Spectral gap of a quantum graph with nine vertices and 16 wires

The wires are AB, CF, EG of length 1; BC, BF, DE, FG, GH of length 2; AD, AE, AG, CD, CE, DF, FH, HI of length 3. The Hamiltonian is −d²/dx², with ψ continuous and outgoing slopes that add up to zero at each vertex, so λ₁ = 0. Bound the gap λ₂. Which wire's length matters most?

Bounds are rounded outwards (lower ones down, upper ones up). Percentages and ratios come from the printed bounds.

Cutting HI disconnects the graph, so rearrangement compares it only with an interval of the same length 37 (Nicaise): λ₂ ≥ π²/1369 ≥ 0.00720.

From above, take ψ linear on each wire, with A = −2, B = −2, C = −1, D = −2, E = −1, F = 0, G = 0, H = 5, I = 10.

wire | ℓ | ∫ψ′² | ∫ψ | ∫ψ²
AB | 1 | 0 | −2 | 4
AD | 3 | 0 | −6 | 12
AE | 3 | 1/3 | −9/2 | 7
AG | 3 | 4/3 | −3 | 4
BC | 2 | 1/2 | −3 | 14/3
BF | 2 | 2 | −2 | 8/3
CD | 3 | 1/3 | −9/2 | 7
CE | 3 | 0 | −3 | 3
CF | 1 | 1 | −1/2 | 1/3
DE | 2 | 1/2 | −3 | 14/3
DF | 3 | 4/3 | −3 | 4
EG | 1 | 1 | −1/2 | 1/3
FG | 2 | 0 | 0 | 0
FH | 3 | 25/3 | 15/2 | 25
GH | 2 | 25/2 | 5 | 50/3
HI | 3 | 25/3 | 45/2 | 175
all | 37 | 75/2 | 0 | 811/3

Its mean is zero, so λ₂ ≤ (75/2)/(811/3) = 225/1622 ≤ 0.1388.

On all such functions, ∫ψ′² − 0.132∫ψ² has the diagonal (1.56, 1.78, 1.771, 1.016, 1.771, 2.183, 1.981, 0.8147, 0.2013) and the off-diagonals −1.022 for ℓ = 1, −0.544 for ℓ = 2 and −0.3993 for ℓ = 3. Of its pivots 1.56, 1.11, 1.50, 0.667, 0.227, −16.4, 3.10, 0.810, 0.0045, one is negative, so these functions' gap exceeds 0.132. The rest of a general ψ vanishes at the vertices, adds its energy without a cross term, and costs at least π²/9. By Cauchy–Schwarz, 1/λ₂ ≤ 1/0.132 + 9/π², so λ₂ ≥ 0.1178. Dividing the wires into equal elements, the same two arguments give:

length | nodes | lower | upper | width/upper | time
1 | 30 | 0.1223 | 0.1239 | 1.3% | 2 ms
1/2 | 67 | 0.12256 | 0.12295 | 0.32% | 3 ms
1/4 | 141 | 0.122616 | 0.122713 | 0.079% | 10 ms
1/8 | 289 | 0.122629 | 0.122654 | 0.020% | 70 ms

On a wire of length ℓ, a solution of energy k² is fixed by its end values, which allows an exact count. The number of levels below k² is Σ⌊kℓ/π⌋ plus the number of negative Gaussian pivots of the vertex matrix with diagonal Σ cot kℓ and off-diagonals −1/sin kℓ.

Here every kℓ is below π, so only the pivots count.

k | pivots, A to I | count
0.35019 | 4.46, 3.20, 4.32, 1.90, 0.605, −50.7, 8.90, 2.32, 7.0×10⁻⁶ | 1
0.3502 | 4.46, 3.20, 4.32, 1.90, 0.604, −50.7, 8.90, 2.32, −5.7×10⁻⁵ | 2

The count alone gives 0.1226330 ≤ λ₂ ≤ 0.1226401, and its lower bound is 17 times the first one.

Shortening a wire cannot lower λ₂. Here each in turn loses a length of 1/2.

wire | trial ψ at its vertices | new λ₂ ≥ | new λ₂ ≤ | change of midpoint
FH | 0, 5 | 0.13015 | 0.13016 | +6.1%
GH | 0, 5 | 0.13439 | 0.13440 | +9.6%
HI | 5, 10 | 0.14345 | 0.14346 | +17%
AG | −2, 0 | 0.12361 | 0.12362 | +0.80%
BF | −2, 0 | 0.12340 | 0.12341 | +0.63%
DF | −2, 0 | 0.12350 | 0.12351 | +0.71%
AE | −2, −1 | 0.12319 | 0.12320 | +0.46%
BC | −2, −1 | 0.12308 | 0.12309 | +0.37%
CD | −1, −2 | 0.12340 | 0.12341 | +0.63%
CF | −1, 0 | 0.12465 | 0.12466 | +1.6%
DE | −2, −1 | 0.12347 | 0.12348 | +0.68%
EG | −1, 0 | 0.12650 | 0.12651 | +3.2%
AB | −2, −2 | 0.12320 | 0.12321 | +0.46%
AD | −2, −2 | 0.12348 | 0.12349 | +0.69%
CE | −1, −1 | 0.12303 | 0.12304 | +0.32%
FG | 0, 0 | 0.12287 | 0.12288 | +0.19%

Among these, the largest rise is 17%, for HI.